Lowest energy at 5/2 flux quanta per cell in an oblique lattice with plane group p2

A spinless charge in the infinite plane has H = (−i∇ − A)² + V, with

V = −0.1 C₁ − 0.1 C₂ + 0.05 C₃
C₁ = cos x
C₂ = cos y
C₃ = cos(x − y)

The coordinates are the phases bᵢ·r of the cell's reciprocal basis, so ∇² = ∂x² + 0.5∂x∂y + 1.5∂y², with energies in units of ħ²b₁²/2m. Reciprocal vectors G = (h, j) have integer entries, and |G|² = h² + 0.5hj + 1.5j². Lengths are in units of 1/b₁. The field B = curl A is uniform, and B times the cell's area is 2π × 5/2. Bound the bottom E₀ of the spectrum.

Bounds are rounded outwards (lower ones down, upper ones up) unless marked ≈, and the factors exp(−X/2) and √(1 − exp(−X)) below are rounded up. Percentages come from the printed numbers.

The cell's area is 4π²/√1.4375, so B ≈ 0.47705018, and without V the Landau levels are (2n + 1)B. Term by term V ≥ −(0.1×1 + 0.1×1 + 0.05×1) = −0.25, and subdividing the cell proves V ≥ v = −0.151. Hence E₀ ≥ B + v ≥ 0.3260. By the diamagnetic inequality, E₀ is also at least its value with no field, which plane waves put above −0.0086. To mix the two, let K = (−i∇ − A)² ≥ B and write H = 0.9K + (0.1K + V). The bracket is at least the bottom of −0.1∇² + V, which plane waves put above −0.0551. So E₀ ≥ 0.9B − 0.0551 ≥ 0.3742, better than either.

Let P project on the lowest Landau level. It turns a wave exp(iG·r) into exp(−X/2) times a unitary, with X = |G|²/2B. These are the waves of V and V²:

wave | G² | sum of coefficients' sizes ≤ | X | exp(−X/2) ≤
C₁ | 1 | 1 | 1.048 | 0.593
C₂ | 1.5 | 1 | 1.572 | 0.456
C₃ | 2 | 1 | 2.096 | 0.351
C₄ = cos(x + y) | 3 | 1 | 3.144 | 0.208
C₅ = cos 2x | 4 | 1 | 4.192 | 0.123
C₆ = cos(2x − y) | 4.5 | 1 | 4.72 | 0.095
C₇ = cos(x − 2y) | 6 | 1 | 6.29 | 0.044
C₈ = cos 2y | 6 | 1 | 6.29 | 0.044
C₉ = cos(2x − 2y) | 8 | 1 | 8.38 | 0.016

So ‖PVP‖ ≤ 0.1×0.593 + 0.1×0.456 + 0.05×0.351 = 0.12245. Each wave leaks out of the level with amplitude √(1 − exp(−X)), so the squared coupling to higher levels is at most (0.1×0.806 + 0.1×0.891 + 0.05×0.937)² ≤ 0.0469. It's also at most ‖PV²P‖, and
V² = 0.01125 − 0.005 C₁ − 0.005 C₂ + 0.01 C₃ + 0.01 C₄ + 0.005 C₅ − 0.005 C₆ − 0.005 C₇ + 0.005 C₈ + 0.00125 C₉
makes that at most 0.01125 + 0.005×0.593 + 0.005×0.456 + 0.01×0.351 + 0.01×0.208 + 0.005×0.123 + 0.005×0.095 + 0.005×0.044 + 0.005×0.044 + 0.00125×0.016 ≤ 0.0237. The two blocks of H are at least B − 0.12245 ≥ 0.35460 and 3B + v ≥ 1.28015. The 2×2 matrix with that diagonal and squared coupling 0.0237 gives E₀ ≥ 0.3296, which is no improvement. From above, the level's Gaussian state damps each wave by exp(−X). Centred at (0, 0)π, where C₁ ≈ 1.00, C₂ ≈ 1.00 and C₃ ≈ 1.00, it gives E₀ ≤ 0.4274.

The unitaries for (1, 0) and (0, 1) commute up to exp(±2πi × 2/5), so they reduce to 5×5 clock and shift matrices, times phases exp(iθ₁) and exp(iθ₂). Now let P keep N levels. At each θ, Ritz's method gives an upper bound. Any E < (2N + 1)B + v is a lower one if no eigenvalue falls below it on subtracting [PV²P − (PVP)²]/[(2N + 1)B + v − E] (Schur). The best state's energy is stationary in θ, so a grid of half-spacing δ misses it by at most ½Σ|V(G)|(|h| + |j|)²δ² ≈ 0.200δ², an allowance that the lower bounds include.

N | (2N + 1)B + v | E₀ ≥ | E₀ ≤ | width/(B − E₀) | allowance for θ | time
1 | 1.28 | 0.4029 | 0.4077 | 6.7% | 2.7×10⁻⁵ | 0.2 s
2 | 2.23 | 0.4050 | 0.4069 | 2.7% | 2.7×10⁻⁵ | 0.2 s
4 | 4.14 | 0.40555 | 0.40587 | 0.45% | 3.0×10⁻⁶ | 0.4 s
8 | 7.96 | 0.4055838 | 0.4055873 | 0.0049% | 3.0×10⁻⁶ | 0.7 s

So 0.4055838 ≤ E₀ ≤ 0.4055873, and the lattice lowers the energy by between 0.0714628 and 0.0714664. The lowest level's upper bound alone finds 97% of the proved 0.0714628. At other fields:

flux quanta | B | E₀ | B − E₀
0 | 0 | [−0.0086, −0.0085] | [0.0085, 0.0086]
2 | 0.38164 | [0.3140, 0.3143] | [0.0673, 0.0677]
5/2 | 0.47705018 | [0.4055838, 0.4055873] | [0.0714628, 0.0714664]
6 | 1.14492 | [1.0412, 1.0415] | [0.1034, 0.1038]